Ground-state bootstrap of a soft mode with three components

On the whole of ℝ³, with ħ = 1, H = ½(p_x² + p_y² + p_z²) + V and
  V = −0.5(x² + y² + z²) + (x² + y² + z²)² − 0.25(x²y² + x²z² + y²z²) + 3(x + y + z).
Bound the ground energy E₀ on both sides.

Bounds, including derived ones, are rounded outwards (lower ones down, upper ones up). Widths, growth factors and percentages come from the printed numbers, and keep two significant digits.

Expanded, V = x⁴ + 1.75x²y² + 1.75x²z² + y⁴ + 1.75y²z² + z⁴ − 0.5x² − 0.5y² − 0.5z² + 3x + 3y + 3z. The ground state is invariant under (y, z) → (z, y) and (x, y) → (y, x). The partial derivatives of V are
  V_x = 4x³ + 3.5xy² + 3.5xz² − x + 3
  V_y = 3.5x²y + 4y³ + 3.5yz² − y + 3
  V_z = 3.5x²z + 3.5y²z + 4z³ − z + 3
Stationarity, ⟨[H, O]⟩ = 0, gives
  O = xp_x: ⟨p_x²⟩ = 4⟨x⁴⟩ + 3.5⟨x²y²⟩ + 3.5⟨x²z²⟩ − ⟨x²⟩ + 3⟨x⟩
  O = p_x: 4⟨x³⟩ + 3.5⟨xy²⟩ + 3.5⟨xz²⟩ − ⟨x⟩ + 3 = 0
So E₀ = ⟨ε⟩, with ε = 3x⁴ + 5.25x²y² + 5.25x²z² + 3y⁴ + 5.25y²z² + 3z⁴ − x² − y² − z² + 4.5x + 4.5y + 4.5z.

Every state has ⟨O†O⟩ ≥ 0, and the ground state also has ⟨O†[H, O]⟩ ≥ 0, as O cannot lower its energy. For O = ∂_x + W, with a polynomial W, these are ⟨P⟩ ≥ 0 and ⟨N⟩ ≥ 0, where
  P = xV_x + W² − W_x, N = ½V_xx − 2WV_x + 0.5|∇W|², and likewise in the other variables.

From below:
  O = ∂_x + 1.6 + 1.8x − 0.23y − 0.23z − 0.68x² − 0.56y² − 0.56z²: P₁ = 4.4624x⁴ + 4.2616x²y² + 4.2616x²z² + 0.3136y⁴ + 0.6272y²z² + 0.3136z⁴ − 2.448x³ + 0.3128x²y + 0.3128x²z − 2.016xy² − 2.016xz² + 0.2576y³ + 0.2576y²z + 0.2576yz² + 0.2576z³ + 0.064x² − 0.828xy − 0.828xz − 1.7391y² + 0.1058yz − 1.7391z² + 10.12x − 0.736y − 0.736z + 0.76
  O = ∂_y + 1.6 − 0.23x + 1.8y − 0.23z − 0.56x² − 0.68y² − 0.56z²: P₂ = 0.3136x⁴ + 4.2616x²y² + 0.6272x²z² + 4.4624y⁴ + 4.2616y²z² + 0.3136z⁴ + 0.2576x³ − 2.016x²y + 0.2576x²z + 0.3128xy² + 0.2576xz² − 2.448y³ + 0.3128y²z − 2.016yz² + 0.2576z³ − 1.7391x² − 0.828xy + 0.1058xz + 0.064y² − 0.828yz − 1.7391z² − 0.736x + 10.12y − 0.736z + 0.76
  O = ∂_z + 1.6 − 0.23x − 0.23y + 1.8z − 0.56x² − 0.56y² − 0.68z²: P₃ = 0.3136x⁴ + 0.6272x²y² + 4.2616x²z² + 0.3136y⁴ + 4.2616y²z² + 4.4624z⁴ + 0.2576x³ + 0.2576x²y − 2.016x²z + 0.2576xy² + 0.3128xz² + 0.2576y³ − 2.016y²z + 0.3128yz² − 2.448z³ − 1.7391x² + 0.1058xy − 0.828xz − 1.7391y² − 0.828yz + 0.064z² − 0.736x − 0.736y + 10.12z + 0.76
  ε − 0.5P₁ − 0.5P₂ − 0.5P₃ = 0.4552x⁴ + 0.6748x²y² + 0.6748x²z² + 0.4552y⁴ + 0.6748y²z² + 0.4552z⁴ + 0.9664x³ + 0.7228x²y + 0.7228x²z + 0.7228xy² + 0.7228xz² + 0.9664y³ + 0.7228y²z + 0.7228yz² + 0.9664z³ + 0.7071x² + 0.7751xy + 0.7751xz + 0.7071y² + 0.7751yz + 0.7071z² + 0.176x + 0.176y + 0.176z − 1.14
This equals −1.16 + vᵀGv, where the positive pivots of G's Gaussian elimination show that it is a sum of squares:
  v = (z², y², x², z, y, x, 1), G = [0.4552, 0.3374, 0.3374, 0.4832, 0.3614, 0.3614, 0.08; 0.3374, 0.4552, 0.3374, 0.3614, 0.4832, 0.3614, 0.08; 0.3374, 0.3374, 0.4552, 0.3614, 0.3614, 0.4832, 0.08; 0.4832, 0.3614, 0.3614, 0.5471, 0.38755, 0.38755, 0.088; 0.3614, 0.4832, 0.3614, 0.38755, 0.5471, 0.38755, 0.088; 0.3614, 0.3614, 0.4832, 0.38755, 0.38755, 0.5471, 0.088; 0.08, 0.08, 0.08, 0.088, 0.088, 0.088, 0.02], pivots ≈ 0.46, 0.21, 0.17, 0.034, 0.034, 0.034, 0.0024
Hence E₀ ≥ −1.16.

From above:
  O = ∂_x + 3x + 0.2y + 0.2z: N₄ = −24x⁴ − 1.6x³y − 1.6x³z − 21x²y² − 21x²z² − 1.4xy³ − 1.4xy²z − 1.4xyz² − 1.4xz³ + 12x² + 0.4xy + 0.4xz + 1.75y² + 1.75z² − 18x − 1.2y − 1.2z + 4.04
  O = ∂_y + 0.2x + 3y + 0.2z: N₅ = −1.4x³y − 21x²y² − 1.4x²yz − 1.6xy³ − 1.4xyz² − 24y⁴ − 1.6y³z − 21y²z² − 1.4yz³ + 1.75x² + 0.4xy + 12y² + 0.4yz + 1.75z² − 1.2x − 18y − 1.2z + 4.04
  O = ∂_z + 0.2x + 0.2y + 3z: N₆ = −1.4x³z − 1.4x²yz − 21x²z² − 1.4xy²z − 1.6xz³ − 1.4y³z − 21y²z² − 1.6yz³ − 24z⁴ + 1.75x² + 0.4xz + 1.75y² + 0.4yz + 12z² − 1.2x − 1.2y − 18z + 4.04
  −ε − 0.18N₄ − 0.18N₅ − 0.18N₆ + 0.4V_x + 0.4V_y + 0.4V_z = 1.32x⁴ + 0.54x³y + 0.54x³z + 2.31x²y² + 0.504x²yz + 2.31x²z² + 0.54xy³ + 0.504xy²z + 0.504xyz² + 0.54xz³ + 1.32y⁴ + 0.54y³z + 2.31y²z² + 0.54yz³ + 1.32z⁴ + 1.6x³ + 1.4x²y + 1.4x²z + 1.4xy² + 1.4xz² + 1.6y³ + 1.4y²z + 1.4yz² + 1.6z³ − 1.79x² − 0.144xy − 0.144xz − 1.79y² − 0.144yz − 1.79z² − 1.228x − 1.228y − 1.228z + 1.4184
This is 0.1 plus a sum of squares, whose exact Gram matrix has size 10.
Hence E₀ ≤ −0.1.

Give weight 1 to x, y and z and weight 2 to each momentum. Both conditions, for all O up to a total weight, and stationarity, for products of two such O, form a semidefinite program in the moments. Its least and greatest ⟨H⟩ bound E₀, and its duals are checked exactly. The width between the bounds is relative to the zero-point energy, E₀ − min V ≈ 4.11.

constraints | free moments | lower | upper | width | seconds
⟨V⟩ with position moments only | 10 | −5.0548 | none | — | 0.02
weight 2, without ⟨O†[H, O]⟩ ≥ 0 | 9 | −1.12 | none | — | 0.04
weight 2 (13 operators) | 13 | −1.12 | −0.45 | 0.16 | 0.06
weight 3 (32 operators) | 34 | −0.9523 | −0.9423 | 0.0024 | 0.3
weight 4 (71 operators) | 62 | −0.949508 | −0.949436 | 1.8×10⁻⁵ | 2
weight 5 (140 operators) | 118 | −0.94949716 | −0.94949712 | 9.7×10⁻⁹ | 17

Trial states give E₀ ≤ −0.878 (Hartree product) and E₀ ≤ −0.94949714 (24 oscillator states a variable). The bootstrap's upper bound passes the first at weight 3.

With constraints left out at weight 3, each bound's distance from the opposite end of the best interval, [−0.94949716, −0.94949714], grows by the factor in brackets:

restriction | lower | upper
no O above weight 2 mixes variables | −0.973 (×8.4) | −0.880 (×9.7)
no O above weight 2 mixes three variables | −0.9525 (×1.1) | −0.9418 (×1.1)
⟨O†O⟩ only without momenta | −2.48 (×550) | −0.884 (×9.1)
⟨O†[H, O]⟩ ≥ 0 only to weight 2, stationarity kept | −1.12 (×61) | −0.45 (×69)
⟨O†O⟩ only to weight 2 | −1.12 (×61) | −0.67 (×39)

The same constraints bound other means. The further columns are uncertified.

mean of | certified at weight 3 | a loose optimum at weight 2, without ⟨O†[H, O]⟩ ≥ 0 | Hartree product state
x | [−0.54535, −0.54439] | −0.53 | −0.54
x² | [0.48740, 0.48839] | 0.49 | 0.47
xy | [0.2785, 0.2801] | 0.26 | 0.29
x⁴ | [0.5017, 0.5064] | 0.47 | 0.47
p_x² | [1.3731, 1.3789] | 1.26 | 1.38

O = y − z + 0.07xy − 0.07xz + 0.13y² − 0.13z² − 0.03x²y + 0.03x²z + 0.02xy² − 0.02xz² has zero mean, ⟨O[H, O]⟩ ≤ 0.6804 and ⟨O²⟩ ≥ 0.2853, so E₁ − E₀ ≤ 2.385 (diagonalization gives 2.368). A Gaussian with variances 0.18, 0.18 and 0.18, centred at (−0.54, −0.54, −0.54), gives E₀ ≤ −0.824, above the best upper bound by 3.1% of the zero-point energy. The harmonic approximation min V + ½Σω, with min V ≈ −5.0547 and ω ≈ 2.191, 2.191, 3.866, gives −0.9307, which is provably too high.